Spin conditions in density-matrix bounds: ScC, (7e, 9o)

The bond length is set to 1.82 Å. H is the Coulomb Hamiltonian of 7 electrons in the 9 natural orbitals of a ²B₂ CASSCF/cc-pVTZ solution, with 10 inner orbitals (6 a₁, 2 b₁, 2 b₂) kept full. This finite model is defined by its integrals in double precision, and its lower bounds say nothing about the continuum.

Orbitals (C2v labels; main atomic weights; outer means beyond the valence shells):
1 (a₁): σ; C 2s 83%, Sc 3d 10%
2 (b₁): π; C 2p 59%, Sc 3d 39%
3 (a₁): σ; C 2p 43%, Sc 4s 37%
4 (b₂): π; C 2p 74%, Sc 3d 24%
5 (a₁): σ*; Sc 4s 42%, C 2p 38%, non-valence 12%
6 (b₁): π*; Sc 3d 56%, C 2p 41%
7 (b₂): π*; Sc 3d 61%, C 2p 26%, non-valence 13%
8 (a₁): σ*; Sc 3d 50%, C 2p 15%, non-valence 26%
9 (a₂): outer C dδ

The determinant Φ with occupations |222100000⟩ and unpaired spins up lies at −797.3606 hartree. E is H's lowest doublet eigenvalue, in millihartree (mEh) from there, and −E will be called the correlation energy. How much does each way of imposing the spin tighten the lower bound, and can the bounds order the doublet and the quartet of this H?

Energy bounds are rounded outwards (lower ones down, upper ones up). The gaps and percentages that follow come from the printed numbers.

⟨H⟩ is linear in the one- and two-electron density matrices (the moments), so its minimum under conditions that every state obeys is a lower bound, here certified in interval arithmetic. The minimizing moments are called the optimum. With annihilators a, occupations n = a†a and their total N, ⟨B†B⟩ ≥ 0 for any linear combination B of monomials aa (D), a†a† (Q) or a†a (G). For aaa (T1) or a†aa (T2), the three-electron terms cancel in ⟨B†B + BB†⟩ ≥ 0. T2′ is ⟨B†B + CC†⟩ ≥ 0, where C is of type a†aa and B adds single annihilators to it.

Full CI (1,512 ²B₂ functions) gives a state Ψ with the leading weights |222100000⟩ 0.547, |220120000⟩ 0.209, |221110000⟩ 0.145, |202102000⟩ 0.015, |211111000⟩ 0.0096, |212001100⟩ 0.0087 and occupations 1.967, 1.890, 1.359, 0.979, 0.633, 0.108, 0.033, 0.024, 0.007. With such a weight, Φ may lie well above the Hartree–Fock determinant, which would make relative gaps look smaller. Another doublet lies only about 10 mEh higher, so an optimum may resemble a mixture of states more than Ψ. Ψ proves E ≤ −183.83 and is numerically exact, so a lower bound's gap to that is its own slack. The lowest quartet (⁴B₂, led by |221110000⟩ 0.904, |201112000⟩ 0.026) is at most −179.27 and the lowest sextet (⁶B₂, led by |211111000⟩ 0.964, |211011100⟩ 0.0048) is at most −38.2.

With only ⟨X(N − 7)⟩ = 0, for X = 1 or a†a, every spin is admitted. ⟨X(S_z − 1/2)⟩ = 0 admits every S ≥ 1/2. ⟨S²⟩ = 3/4 can also be put on spin-averaged moments. One can also fix ⟨S²⟩ together with any S_z of the doublet. In the top component, S_z = 1/2, which is Ψ's and has 4 ↑ and 3 ↓ electrons, ⟨S₋S₊⟩ = 3/4 − 1/2×3/2 = 0, so ⟨XS₊⟩ = 0 as well.

Lower bounds on E, with gaps over the correlation energy (– was not run):
imposed | moments | DQG | DQG+T1 | DQG+T1+T2′ | seconds | ⟨S²⟩ at DQG
no spin | 498 | −226.7 (23%) | −215.0 (17%) | −188.04 (2.3%) | 0.1/0.4/3.4 | 1.23
S², averaged | 498 | −226.4 (23%) | −215.0 (17%) | −187.40 (1.9%) | 0.2/0.4/3.2 | 0.75
S_z = 1/2 alone | 1,279 | −222.4 (21%) | −210.5 (15%) | – | 1.1/2.2 | 1.65
S², S_z = 1/2, S₊ | 1,279 | −218.4 (19%) | −207.8 (13%) | −186.41 (1.4%) | 1/2.1/20 | 0.75

The top component closes 19% of the averaged DQG gap.

With S_z = 1/2 alone, the DQG optimum breaks ⟨XS₊⟩ = 0 for X = a†₄↓a₄↑.
term of XS₊ | Ψ | that optimum
a†₁↑a†₄↓a₄↑a₁↓ | 0.001 | −0.001
a†₂↑a†₄↓a₄↑a₂↓ | −0.002 | 0.045
a†₃↑a†₄↓a₄↑a₃↓ | −0.053 | 0.070
n₄↓ − n₄↑n₄↓ | 0.108 | 0.233
a†₄↓a†₅↑a₅↓a₄↑ | −0.052 | 0.043
a†₄↓a†₆↑a₆↓a₄↑ | −0.003 | 0.003
a†₄↓a†₇↑a₇↓a₄↑ | 0.000 | −0.008
a†₄↓a†₈↑a₈↓a₄↑ | 0.001 | 0.000
a†₄↓a†₉↑a₉↓a₄↑ | 0.000 | −0.003
sum | 0.000 | 0.382

Even in the top component, the DQG optimum violates T1, for example on orbitals 4 [π] and 7 [π*]. For B = a₇↑a₄↓a₄↑ (braces are anticommutators), {B†, B} = n₄↑n₄↓n₇↑ + (1−n₄↑)(1−n₄↓)(1−n₇↑) = 1 − n₄↑ − n₄↓ − n₇↑ + n₄↑n₄↓ + n₄↑n₇↑ + n₄↓n₇↑ has the mean 0.008 in Ψ, but −0.023 in that optimum. Alone, this inequality gives E ≥ −218.2, closing 0.6% of the gap.

There too, the DQG optimum violates T2, for example on orbitals 2 [π], 3 [σ] and 6 [π*]. For B = a†₃↓a₆↑a₂↑, {B†, B} = n₂↑(1−n₃↓)n₆↑ + (1−n₂↑)n₃↓(1−n₆↑) = n₃↓ − n₂↑n₃↓ + n₂↑n₆↑ − n₃↓n₆↑ has the mean 0.005 in Ψ, but −0.014 in that optimum. Alone, this inequality gains next to nothing.

With averaged moments, the DQG optimum violates T1, for example on orbitals 2 [π] and 6 [π*]. For B = a₆↑a₂↓a₂↑, {B†, B} = n₂↑n₂↓n₆↑ + (1−n₂↑)(1−n₂↓)(1−n₆↑) = 1 − n₂↑ − n₂↓ − n₆↑ + n₂↑n₂↓ + n₂↑n₆↑ + n₂↓n₆↑ has the mean 0.003 in the averaged Ψ, but −0.020 in that optimum.

The quartet is bounded with averaged moments and ⟨S²⟩ = 15/4. With the top component's bounds and the two trial energies, that encloses its height above the doublet.
conditions | quartet ≥ | at least | at most
DQG | −220.7 | −220.7 − (−183.83) = −36.87 | −179.27 − (−218.4) = 39.13
DQG+T1 | −207.5 | −207.5 − (−183.83) = −23.67 | −179.27 − (−207.8) = 28.53
DQG+T1+T2′ | −183.81 | −183.81 − (−183.83) = 0.02 | −179.27 − (−186.41) = 7.14
DQG+T1+T2′ proves that the doublet is the lower of the two in these orbitals.